Barta bounds for the 9iφ level of OB¹²⁺ at R = 2

An electron in ℝ³ has H = −½Δ − 8/r_A − 5/r_B in atomic units, with A and B fixed 2 apart. With ξ = (r_A+r_B)/2 and η = (r_B−r_A)/2, 9iφ is ρ³e^(3iφ)f(ξ)g(η), in cylindrical ρ and φ, where f has 2 nodes and g has 3 nodes. We enclose its energy E without any integral.

Bounds are rounded outwards (lower ones down, upper ones up). Gaps come from the printed bounds.

For E = −(1/2)p², 2r_Ar_B(H−E) acts on fg as the sum of
X = −(ξ²−1)∂² − 8ξ∂ + p²(ξ²−1) − 26ξ and Y = −(1−η²)∂² + 8η∂ + p²(1−η²) − 6η.
X's third eigenvalue α and Y's fourth β grow with p and cancel at 9iφ, so α + β ≥ 0 at some p proves E ≥ −(1/2)p². Barta's inequality, applied between the nodes, keeps them within the ranges of Xf/f and Yg/g for trial functions with the right numbers of nodes. These ratios have poles unless Xf and Yg vanish at the nodes.

From below, take p = 1.455, t = (ξ−1)/(ξ+1) in [0,1), and f = (ξ+1)^(4.935) e^(−1.455ξ)h(t). Then Xf/f has the term (2.91×8.935 − 26)ξ ≥ 0.00085, and the rest is −34.1009 − 39.1592t − [t(1−t)²h″ + (4 + 2.05t − 11.87t²)h′]/h. Put h = (t−0.5875)(t−0.7321)exp(∫v dt) with v ≈ 1.7740 − 0.6759t, which makes Xf vanish at 0.5875 and 0.7321. That makes the rest
−28.9248 − 10.9863t + 19.0647t² − 13.0442t³ + 3.3120t⁴ − 0.4569t⁵,
whose turning and end values are −28.9248 at t = 0, −31.0920 at 0.53, −30.9726 at 0.87 and −31.0354 at 1. Adding the ξ term's 0.00085, α ≥ −31.092.
Put g = (η+0.472)(η−0.072)(η−0.576)exp(∫v dη) with v = ℓ + (η+0.472)(η−0.072)(η−0.576)(−0.001), where ℓ ≈ 0.4254 + 0.1382η + 0.0140η² has the least degree that makes Yg vanish at −0.472, 0.072 and 0.576. Then Yg/g = 2.1170 − 6η − 2.1170η² − (1−η²)(0.3194 + 0.1461η + 0.0282η² + 0.0031η³ − (8×10⁻⁵)η⁴ − (3×10⁻⁵)η⁵ + (1×10⁻⁶)η⁶) + 8η(0.4253 + 0.1385η + 0.0142η² − 0.001η³) − (−29.4722 − 2.5319η − 0.8407η² − 0.0847η³ + 0.006η⁴), the last bracket coming from differentiating the factor (η+0.472)(η−0.072)(η−0.576). That is
31.2698 − 0.2115η + 0.1227η² + 0.3411η³ + 0.0143η⁴ + 0.0031η⁵ − (8×10⁻⁵)η⁶ − (3×10⁻⁵)η⁷ + (1×10⁻⁶)η⁸,
whose turning and end values are 31.2740 at η = −1, 31.3688 at −0.60, 31.2256 at 0.35 and 31.5393 at 1. So β ≥ 31.225, α + β ≥ 0.133, and E ≥ −(1/2)(1.455)² ≥ −1.0586. Here and below, coefficients are shown rounded, but each step and value uses the exact ones.

From above, take p = 1.445, and f = (ξ+1)^(4.996) e^(−1.445ξ)h(t). Then Xf/f has the term (2.89×8.996 − 26)ξ ≤ −0.00156, and the rest is −34.4224 − 39.9480t − [t(1−t)²h″ + (4 + 2.212t − 11.992t²)h′]/h. Put h = (t−0.5929)(t−0.7351)exp(∫v dt) with v ≈ 2.3280 − 1.4713t, which makes Xf vanish at 0.5929 and 0.7351. That makes the rest
−31.5467 − 8.0416t + 28.7449t² − 31.5732t³ + 11.1801t⁴ − 2.1648t⁵,
whose turning and end values are −31.5467 at t = 0, −32.2406 at 0.20, −31.5523 at 0.63 and −33.4011 at 1. Adding the ξ term's −0.00156, α ≤ −31.548.
Put g = (η+0.472)(η−0.072)(η−0.576)exp(∫v dη) with v = ℓ + (η+0.472)(η−0.072)(η−0.576)(−0.001), where ℓ ≈ 0.4254 + 0.1382η + 0.0140η² has the least degree that makes Yg vanish at −0.472, 0.072 and 0.576. Then Yg/g = 2.0880 − 6η − 2.0880η² − (1−η²)(0.3194 + 0.1461η + 0.0282η² + 0.0031η³ − (8×10⁻⁵)η⁴ − (3×10⁻⁵)η⁵ + (1×10⁻⁶)η⁶) + 8η(0.4253 + 0.1385η + 0.0142η² − 0.001η³) − (−29.4722 − 2.5319η − 0.8407η² − 0.0847η³ + 0.006η⁴)
= 31.2408 − 0.2115η + 0.1517η² + 0.3411η³ + 0.0143η⁴ + 0.0031η⁵ − (8×10⁻⁵)η⁶ − (3×10⁻⁵)η⁷ + (1×10⁻⁶)η⁸,
whose turning and end values are 31.2740 at η = −1, 31.3509 at −0.64, 31.1999 at 0.33 and 31.5393 at 1. So β ≤ 31.540, α + β ≤ −0.008, and E ≤ −(1/2)(1.445)² ≤ −1.0440.

At p = 1.455, α's floor −31.092 becomes −34.75 with the node 0.5875 at 0.5775, −59.11 with the node 0.5875 at 0.5975, −82.14 with the node 0.7321 at 0.7221 and −38.69 with the node 0.7321 at 0.7421. At p = 1.455, β's floor 31.225 becomes 25.77 with the node −0.472 at −0.522, 8.45 with the node −0.472 at −0.422, 12.06 with the node 0.072 at 0.022, 15.94 with the node 0.072 at 0.122, 5.67 with the node 0.576 at 0.526, 21.46 with the node 0.576 at 0.626 and 31.225 without the coefficient −0.001. Without (ξ+1)^(4.935), Xf/f would fall like −14.36ξ and give no bound.

Tuning p, the nodes and the polynomials in the two exponents, of the listed degrees in t and η, gives these bounds on E. It starts from a fit to the finite-difference results below. The slack is how far the floors lie under α and β at the true p.
degrees | lower | upper | gap/(−E) | slack under α, β | time
2, 3 | −1.0542 | −1.0484 | 0.55% | 0.07, 0.0008 | 0.1 s
2, 4 | −1.0542 | −1.0484 | 0.55% | 0.07, 0.0001 | 0.1 s
3, 5 | −1.0530 | −1.0518 | 0.11% | 0.005, <10⁻⁶ | 0.1 s
3, 6 | −1.0530 | −1.0518 | 0.11% | 0.005, <10⁻⁶ | 0.2 s
4, 7 | −1.052897 | −1.052816 | 0.0077% | 0.001, <10⁻⁶ | 0.2 s
5, 9 | −1.052874 | −1.052855 | 0.0018% | 0.0001, <10⁻⁶ | 0.2 s
6, 11 | −1.0528723 | −1.0528700 | 0.00022% | 4×10⁻⁵, <10⁻⁶ | 0.5 s

Finite differences, uncertified, give E ≈ −1.05287 and α = −β ≈ −31.32, with f vanishing at t ≈ 0.589 and 0.733 and g vanishing at η ≈ −0.472, 0.072 and 0.576.